Order of two Bloch levels at Γ in a base-centred orthorhombic lattice with space group Aea2

A particle in the infinite continuum has H = −∇² + V, with

V = −0.6 C₁ + 0.4 C₂ + 0.2 C₃
C₁ = cos x cos y cos z
C₂ = sin x sin 2y
C₃ = sin 2z

The coordinates are the phases bᵢ·r of the conventional cell's reciprocal basis, so ∇² = ∂x² + 0.75∂y² + 1.25∂z², with energies in units of ħ²b₁²/2m. Reciprocal vectors G = (h, j, l) have integer entries with j + l even, and |G|² = h² + 0.75j² + 1.25l².

At Bloch vector k = (0, 0, 0), sector A is odd under (x, y, z) → (−x + π, y + π, z) and (x + π, −y + π, z). Sector B is even under (−x + π, y + π, z), and odd under (x + π, −y + π, z). Bound their lowest levels, E_A and E_B, and Δ = E_B − E_A.

Bounds are rounded outwards (lower ones down, upper ones up). Percentages and bounds on Δ come from the printed numbers.

Term by term V ≥ −(0.6×1 + 0.4×1 + 0.2×1) = −1.2, and subdividing the cell proves V ≥ v = −0.742.

Sector A has symmetrized waves of kinetic energy 1, 2, 2, …, of which twelve are needed.

function | kinetic energy t | mean square
f₁ = cos x | 1 | 1/2
f₂ = cos y cos z | 2 | 1/4
f₃ = cos y sin z | 2 | 1/4
f₄ = sin x sin y cos z | 3 | 1/8
f₅ = cos x cos 2y | 4 | 1/4
f₆ = cos 2x cos y cos z | 6 | 1/8
f₇ = cos x cos 2z | 6 | 1/4
f₈ = cos x sin 2z | 6 | 1/4
f₉ = sin 2x sin 2y | 7 | 1/4
f₁₀ = sin x sin 3y cos z | 9 | 1/8
f₁₁ = cos x cos 2y cos 2z | 9 | 1/8
f₁₂ = cos y sin 3z | 12 | 1/4

C₁f₁ = (1/2) f₂ + (1/2) f₆
C₂f₁ = (1/2) f₉
C₃f₁ = f₈
Vf₁ = −0.3 f₂ − 0.3 f₆ + 0.2 f₈ + 0.2 f₉
C₁f₂ = (1/4) f₁ + (1/4) f₅ + (1/4) f₇ + (1/4) f₁₁
C₂f₂ = (1/2) f₄ + (1/2) f₁₀
C₃f₂ = (1/2) f₃ + (1/2) f₁₂
Vf₂ = −0.15 f₁ + 0.1 f₃ + 0.2 f₄ − 0.15 f₅ − 0.15 f₇ + 0.2 f₁₀ − 0.15 f₁₁ + 0.1 f₁₂

So f₁ has energy θ = 1, and squared couplings (after normalization) w₂ = 0.3²/2 = 0.045, w₆ = 0.3²/4 = 0.0225, w₈ = 0.2²/2 = 0.02 and w₉ = 0.2²/2 = 0.02. Orthogonal to f₁ and f₂, H ≥ t + v ≥ 2 − 0.742 = 1.258. So E = 0.94 is a lower bound if the Schur complement of H − E on f₁ and f₂ is nonnegative. Each other function lowers that by at most the product of its couplings over t + v − E, which leaves 1/2 × [[a, b], [b, c]], with
a = 0.06 − 0.0425/4.318 − 0.02/5.318 ≥ 0.0463
c = 0.53 − 0.005/0.318 − 0.01/1.318 − 0.01125/2.318 − 0.01125/4.318 − 0.015625/7.318 − 0.005/10.318 ≥ 0.4966
b = −0.15
As a > 0 and ac ≥ b², E_A ≥ 0.94. From above, f₁ + u f₂ has energy (1 − 0.3 u + u²)/(1 + 0.5 u²), and u = 0.29 gives E_A ≤ 0.957.

Sector B starts at t = 1, 3, 3, …, of which nine are needed.

function | t | mean square
g₁ = sin x | 1 | 1/2
g₂ = cos x sin y cos z | 3 | 1/8
g₃ = sin 2y | 3 | 1/2
g₄ = sin 2x cos y cos z | 6 | 1/8
g₅ = sin x sin 2z | 6 | 1/4
g₆ = cos 2x sin 2y | 7 | 1/4
g₇ = sin 2y sin 2z | 8 | 1/4
g₈ = cos x sin 3y cos z | 9 | 1/8
g₉ = sin x cos 4y | 13 | 1/4

C₁g₁ = (1/2) g₄
C₂g₁ = (1/2) g₃ − (1/2) g₆
C₃g₁ = g₅
Vg₁ = 0.2 g₃ − 0.3 g₄ + 0.2 g₅ − 0.2 g₆
C₁g₃ = (1/2) g₂ + (1/2) g₈
C₂g₃ = (1/2) g₁ − (1/2) g₉
C₃g₃ = g₇
Vg₃ = 0.2 g₁ − 0.3 g₂ + 0.2 g₇ − 0.3 g₈ − 0.2 g₉

Here θ = 1, and w₃ = 0.2² = 0.04, w₄ = 0.3²/4 = 0.0225, w₅ = 0.2²/2 = 0.02 and w₆ = 0.2²/2 = 0.02. Keeping g₁ and g₃, with E = 0.9663 below 3 − 0.742:
a = 0.0337 − 0.0425/4.2917 − 0.02/5.2917 ≥ 0.02001
c = 2.0337 − 0.0225/1.2917 − 0.02/6.2917 − 0.0225/7.2917 − 0.02/11.2917 ≥ 2.00824
b = 0.2
As a > 0 and ac ≥ b², E_B ≥ 0.9663. From above, g₁ + u g₃ has energy (1 + 0.4 u + 3 u²)/(1 + u²), and u = −0.099 gives E_B ≤ 0.9802.

So far 0.0093 ≤ Δ ≤ 0.0402, which already puts A lower. Now let P project on a sector's n functions of least kinetic energy, listed above or not. Ritz's upper bound ignores the rest. Schur's lower bound keeps the couplings to them, but lowers V to −0.742 among them. Aronszajn's lowers W = V + 0.742 ≥ 0 to WP(PWP)⁻¹PW, and also bounds the second level, which Temple's inequality needs.

sector | n | Ritz (upper) | Schur | Aronszajn | Temple | (upper − best lower)/splitting | time
A | 1 | 1.00 | 0.87 | 0.88 | 0.58 | 491% | 2 ms
A | 3 | 0.957 | 0.941 | 0.942 | 0.884 | 61% | 2 ms
A | 10 | 0.9474 | 0.9433 | 0.9434 | 0.9244 | 16% | 2 ms
A | 27 | 0.9438503 | 0.9438430 | 0.9438430 | 0.9437380 | 0.030% | 3 ms
A | 61 | 0.94384339 | 0.94384335 | 0.94384336 | 0.94384279 | 0.00012% | 9 ms
B | 1 | 1.000 | 0.955 | 0.958 | 0.918 | 172% | 4 ms
B | 4 | 0.981 | 0.966 | 0.966 | 0.946 | 61% | 4 ms
B | 9 | 0.9717 | 0.9678 | 0.9678 | 0.9605 | 16% | 4 ms
B | 25 | 0.968327 | 0.968296 | 0.968296 | 0.968131 | 0.13% | 5 ms
B | 57 | 0.96829832 | 0.96829830 | 0.96829830 | 0.96829812 | 8.2×10⁻⁵% | 10 ms

Hence 0.02445491 ≤ Δ ≤ 0.02445496, and A is lower. Among all the levels at this k (uncertified), E_A is band 2 and E_B is band 3.

First-order perturbation theory gives Δ = 0, missing the splitting. Second order gives 1 − 0.045/1 − 0.0425/5 − 0.02/6 ≈ 0.943167 for A, which is provably too low, by about 2.8% of |Δ|. For B it gives 1 − 0.04/2 − 0.0425/5 − 0.02/6 ≈ 0.968167, which is provably too low, by about 0.54% of |Δ|.

Against E_A ≈ 0.943843, at n = 10 the Ritz value, 0.947311, is 0.003468 too high and the Schur bound, 0.943395, is 0.000448 too low. The omitted part of the state has mean kinetic energy 7.1 and mean potential −0.05 (uncertified), where the bound assumes −0.742. Giving every omitted function the least of their kinetic energies, 7, makes the Schur bound 0.943261, which multiplies its error by 1.3. Using the floor −1.2 instead makes the Schur bound 0.943034, which multiplies its error by 1.8.